⁹⁷Zr in the d5/2–s1/2–d3/2–g7/2 shell model with a surface delta force

⁹⁷Zr is modelled as seven neutrons outside an inert ⁹⁰Zr core, in the finite basis of the orbits 1d5/2, 2s1/2, 1d3/2 and 0g7/2 at ε = 0, 1.2, 2 and 2.2 MeV. They interact only through the surface delta force −4πA δ(Ω₁₂), with all radial integrals set to 1 and A = 0.2 MeV. Bound the ground-state energy E, the lowest of 7,531 levels.

After allowing for any numerical error, bounds are rounded outwards (lower ones down, upper ones up). Gaps come from the printed numbers, and each set of other percentages is rounded to sum to 100%, counting any unlisted rest.

Some diagonal elements of the interaction V, in MeV:
d5/2–d5/2, J = 0, 2, 4: −0.60, −0.14, −0.06
d5/2–s1/2, J = 2, 3: −0.24, 0
d5/2–d3/2, J = 1…4: 0, −0.07, 0, −0.23
s1/2–s1/2, J = 0: −0.20
s1/2–d3/2, J = 1, 2: 0, −0.16
d3/2–d3/2, J = 0, 2: −0.40, −0.08
Between J = 0 pairs in d5/2, s1/2, d3/2, g7/2, V ≈ [−0.60, −0.35, −0.49, −0.69; −0.35, −0.20, −0.28, −0.40; −0.49, −0.28, −0.40, −0.57; −0.69, −0.40, −0.57, −0.80].

Average over all determinants of (d5/2)⁶ (s1/2)¹. Pair counts times means of the unrounded V are 15·(−0.120) for d5/2–d5/2 and 6·(−0.100) for d5/2–s1/2. With Σε = 1.2, this centroid, which E can't exceed, is about −1.20.

H is the sum over 21 pairs of V + (ε₁ + ε₂)/6, whose lowest eigenvalues are at least −1.589 (J = 0), −0.899 (J = 2), −0.380 (J = 4) and 0.056 (J = 2). So E ≥ 21·(−1.589) ≥ −33.37. By Sasaki's bound one pair state holds at most (7 − 1)/2 = 3 pairs, so filling the multiplets gives E ≥ 3·(−1.589) + 15·(−0.899) + 3·(−0.380) ≥ −19.40.

Minimizing ⟨H⟩ over two-body density matrices that obey necessary conditions gives a lower bound. Coupled to good angular momentum, the matrix has 94 entries. D, Q and G require ⟨O†O⟩ ≥ 0 for O = aa, a†a† and a†a, and T1 and T2 require ⟨O†O + OO†⟩ ≥ 0 for a†a†a† and a†a†a, in blocks labelled by the rank of O. Where a row's optimum clearly violates a block not yet imposed, one is named.
conditions | blocks, largest size | E ≥ | gap | violated eigenvalue | time
D | 7, 8 | −33.37 | 1582% | G(1): −2.7 | 30 ms
DQ | 14, 8 | −33.33 | 1580% | G(1): −2.5 | 50 ms
DG | 15, 13 | −2.22 | 25% | Q(0): −0.17 | 90 ms
DQG | 22, 13 | −2.11 | 19% | T2(7/2): −0.046 | 0.1 s
+T1 | 31, 28 | −2.04 | 16% | T2(7/2): −0.021 | 0.4 s
+T2 | 41, 89 | −1.90 | 8.5% | – | 3 s
From above, Hartree–Fock (60 ms) gives −1.21 and diagonalization (7,531 states, 0.3 s) gives −1.73. So −1.90 ≤ E ≤ −1.73 MeV, with the lower bound from the +T2 row, whose own certificate isn't printed. Gaps to that upper bound are shares of 2.00 MeV, the depth of V's lowest eigenvalue.

In the trial state, the DQG certificate's squares make up its gap of 0.38 MeV (G 86%, D 11%, Q 3%). Of its 8 G blocks, these matter most. Listed, from unrounded values, are the lowest eigenvalue at the DQ optimum, the MeV lost if the block is dropped, its squares' value in the trial state, and the main transitions in its leading square.
block | eigenvalue | loss | value | transitions
(1) | −2.50 | 1.4 | 0.09 | 75% d5/2→d5/2, 11% g7/2→d5/2, 8% g7/2→g7/2
(3) | −2.50 | 0.43 | 0.12 | 24% g7/2→d5/2, 19% g7/2→s1/2, 14% d3/2→d3/2
(2) | −2.14 | 0.12 | 0.06 | 45% g7/2→d5/2, 27% d3/2→d5/2, 7% d3/2→s1/2
(4) | −1.87 | 0.099 | 0.04 | 59% g7/2→d5/2, 21% d3/2→d5/2, 13% g7/2→s1/2
(5) | −2.50 | 0.016 | 0.01 | 40% g7/2→d3/2, 31% g7/2→g7/2, 27% d3/2→g7/2

The orbits' occupations (uncertified), and the number of pairs in the fullest J = 0 state, with I the total spin:
optimum | d5/2 | s1/2 | d3/2 | g7/2 | pairs | ⟨I²⟩
DQ | 3.00 | 0.73 | 1.13 | 2.13 | 21.00 | −323.3
DQG | 5.62 | 0.77 | 0.23 | 0.37 | 1.13 | 0.2
+T1 | 5.58 | 0.84 | 0.23 | 0.36 | 1.19 | 0.4
+T2 | 5.59 | 0.81 | 0.24 | 0.37 | 1.22 | 0.8
Hartree–Fock | 6.00 | 1.00 | 0.004 | <0.001 | 1.00 | 0.8
diagonalization | 5.76 | 0.97 | 0.12 | 0.15 | 1.04 | 0.8

The lowest level of each of these spins, with the same H, has these two lower bounds and upper bound:
I | DQG | +T2 | E ≤
1/2 | −2.11 | −1.90 | −1.73
3/2 | −2.06 | −1.83 | −0.92
5/2 | −1.95 | −1.68 | −0.66
7/2 | −1.77 | −1.46 | −0.67
9/2 | −1.54 | −1.15 | 0.36
11/2 | −1.24 | −0.75 | 0.49
13/2 | −0.88 | −0.26 | 0.68
These figures can't order I = 3/2 against I = 1/2. Above the I = 1/2 level, I = 7/2 lies at 0.27 to 1.23, I = 5/2 lies at 0.05 to 1.24 and I = 9/2 lies at 0.58 to 2.26 MeV, and I = 11/2 and 13/2 lie above it too.